Cutting a C₂₁H₁₅ anion with four hexagons into fragments: lower bounds in the Hubbard model

The neutral parent is C₂₁H₁₅, with the SMILES [CH2]C=C1C=CC2=CC3=CC=CC4=CC=C(C=C)C(=C43)C2=C1. Its 21 carbons, numbered in that order, have one π orbital each, and the 24 bonds are 1–2–…–17, 18–19, 20–21, 3–21, 6–20, 8–19, 12–19, 15–18 and 18–20. The Hamiltonian is H = −t Σ hᵢⱼ + U Σ nᵢ↑nᵢ↓, where hᵢⱼ = Σσ (c†ᵢσ cⱼσ + h.c.) hops along a bond. Here t = 1 and U = 8, so energies are in units of t.

We bound E₀, the lowest energy of this finite lattice model with 22 π electrons, using interacting pieces of at most six atoms.

Bounds are rounded outwards (lower ones down, upper ones up). Gaps and percentages come from the printed numbers.

From above, the best determinant found, which breaks spin symmetry with |n↑ − n↓| up to 0.97, gives 1.102 and a matrix-product state of bond dimension 300 gives E₀ ≤ −1.512, with a hopping energy of −15.9. For a lower bound, put xᵢ = nᵢ − 1 and qᵢ = xᵢ²/2. Since Σxᵢ = 1, the on-site terms equal 8Σqᵢ + 4, and any multiple μ(Σxᵢ − 1) can be subtracted. If H is cut into pieces, E₀ is at least the sum of their lowest eigenvalues, each taken over all electron numbers N and spins S (Anderson's bound).

Start with the bonds. Each term is shared equally among those of the 24 pieces that contain it. Here μ = 3.6, which leaves a constant of 7.6. Like pieces share a row.

piece | how many | N, S | energy ≥
−h₁₂ + 8q₁ + 4q₂ − 3.6x₁ − 1.8x₂ | 2 | 3, 1/2 | −0.705
−h₂₃ + 4q₂ + (8/3)q₃ − 1.8x₂ − 1.2x₃ | 12 | 2, 0 | −0.953
−h₄₅ + 4(q₄ + q₅) − 1.8(x₄ + x₅) | 4 | 2, 0 | −0.829
−h₆,₂₀ + (8/3)(q₆ + q₂₀) − 1.2(x₆ + x₂₀) | 6 | 2, 0 | −1.071

So E₀ ≥ 7.6 − 2×0.705 − 12×0.953 − 4×0.829 − 6×1.071 = −14.988. The pieces' ground states disagree: ⟨q₂⟩ is 0.094 in {2, 3} but 0.275 in {1, 2} (the trial state has 0.042). Moving a little of a term to the piece where it contributes the higher energy raises the sum.

The next table tunes the shares, then adds a free-electron piece that spans the whole graph (its minimum is −Σ|one-electron levels|), and then lets overlapping pieces trade terms Sᵢ·Sⱼ, xᵢxⱼ and longer hops that cancel in the sum. Each entry has its own tuned μ. A piece that lies inside a larger one is dropped. A linking piece is a bond that those rings miss, with its neighbours if that makes at most six.

pieces | how many | atoms in each | equal | tuned | free piece | trades | gap/hopping energy | seconds
bonds | 24 | 2 | −14.93 | −14.78 | −12.20 | −12.20 | 67% | 5.9
stars (an atom and its neighbours) | 19 | 3–4 | −5.88 | −4.36 | −4.36 | −4.27 | 17% | 12
connected triples | 35 | 3 | −7.69 | −6.32 | −6.32 | −6.28 | 30% | 21
hexagons with linking pieces | 6 | 5–6 | −4.10 | −3.67 | −3.67 | −3.58 | 13% | 36
connected sets of four | 60 | 4 | −7.06 | −4.08 | −4.08 | −3.85 | 15% | 250
bonds with all their neighbours | 22 | 4–6 | −5.50 | −3.45 | −3.45 | −3.24 | 11% | 120

For the bonds with all their neighbours, the three steps remove 51%, 0% and 5% of the equal shares' gap.

Here is a whole certificate on the hexagons with linking pieces, with the shares from the column “tuned” rounded. Here μ = 2.4, which leaves a constant of 6.4. A piece's slack is its mean in the trial state less its bound.

piece | copies | N, S | energy ≥ | slack
−(h₁₂ + h₂₃) − 0.4h₃₄ − 0.3h₃,₂₁ + 8(q₁ + q₂) + 4.6q₃ + 1.5q₄ + 0.8q₂₁ − 2.4(x₁ + x₂) − 1.3x₃ − 0.5x₄ − 0.3x₂₁ | 1 | 6, 0 | −1.048 | 0.156
−0.6h₃₄ − 0.7h₃,₂₁ − (h₄₅ + h₅₆ + h₂₀,₂₁) − 0.5h₆,₂₀ + 3.4q₃ + 6.5q₄ + 8q₅ + 4.1q₆ + 3.8q₂₀ + 7.2q₂₁ − 1.1x₃ − 1.9x₄ − 2.4x₅ − 1.2(x₆ + x₂₀) − 2.1x₂₁ | 1 | 6, 0 | −2.012 | 0.425
−(h₆₇ + h₇₈ + h₁₈,₂₀) − 0.5(h₆,₂₀ + h₈,₁₉) − 0.7h₁₈,₁₉ + 3.9(q₆ + q₈) + 8q₇ + 4.7q₁₈ + 3q₁₉ + 4.2q₂₀ − 1.2(x₆ + x₂₀) − 2.4x₇ − 1.1x₈ − 1.3x₁₈ − 0.9x₁₉ | 1 | 7, 1/2 | −2.248 | 0.745
−(h₈₉ + h₉,₁₀ + h₁₀,₁₁ + h₁₁,₁₂) − 0.5(h₈,₁₉ + h₁₂,₁₉) + 4.1(q₈ + q₁₂) + 8(q₉ + q₁₀ + q₁₁) + 2.9q₁₉ − 1.3(x₈ + x₁₂) − 2.4(x₉ + x₁₀ + x₁₁) − 0.9x₁₉ | 1 | 6, 0 | −1.999 | 0.348
−(h₁₂,₁₃ + h₁₃,₁₄) − 0.5(h₁₂,₁₉ + h₁₄,₁₅) − 0.4h₁₅,₁₈ − 0.3h₁₈,₁₉ + 3.9q₁₂ + 8q₁₃ + 6.4q₁₄ + 2.4q₁₅ + 1.8q₁₈ + 2.1q₁₉ − 1.1x₁₂ − 2.4x₁₃ − 1.9x₁₄ − 0.9x₁₅ − 0.6(x₁₈ + x₁₉) | 1 | 6, 0 | −1.577 | 0.338
−0.5h₁₄,₁₅ − (h₁₅,₁₆ + h₁₆,₁₇) − 0.6h₁₅,₁₈ + 1.6q₁₄ + 5.6q₁₅ + 8(q₁₆ + q₁₇) + 1.5q₁₈ − 0.5(x₁₄ + x₁₈) − 1.5x₁₅ − 2.4(x₁₆ + x₁₇) | 1 | 6, 0 | −1.231 | 0.190

So E₀ ≥ 6.4 − 1.048 − 2.012 − 2.248 − 1.999 − 1.577 − 1.231 = −3.715. The slacks add up to 2.202, which is this certificate's gap up to rounding, and 34% of that lies in the piece on {6, 7, 8, 18, 19, 20}. The best entry in the table of all the cuts gives −3.24 ≤ E₀ ≤ −1.512.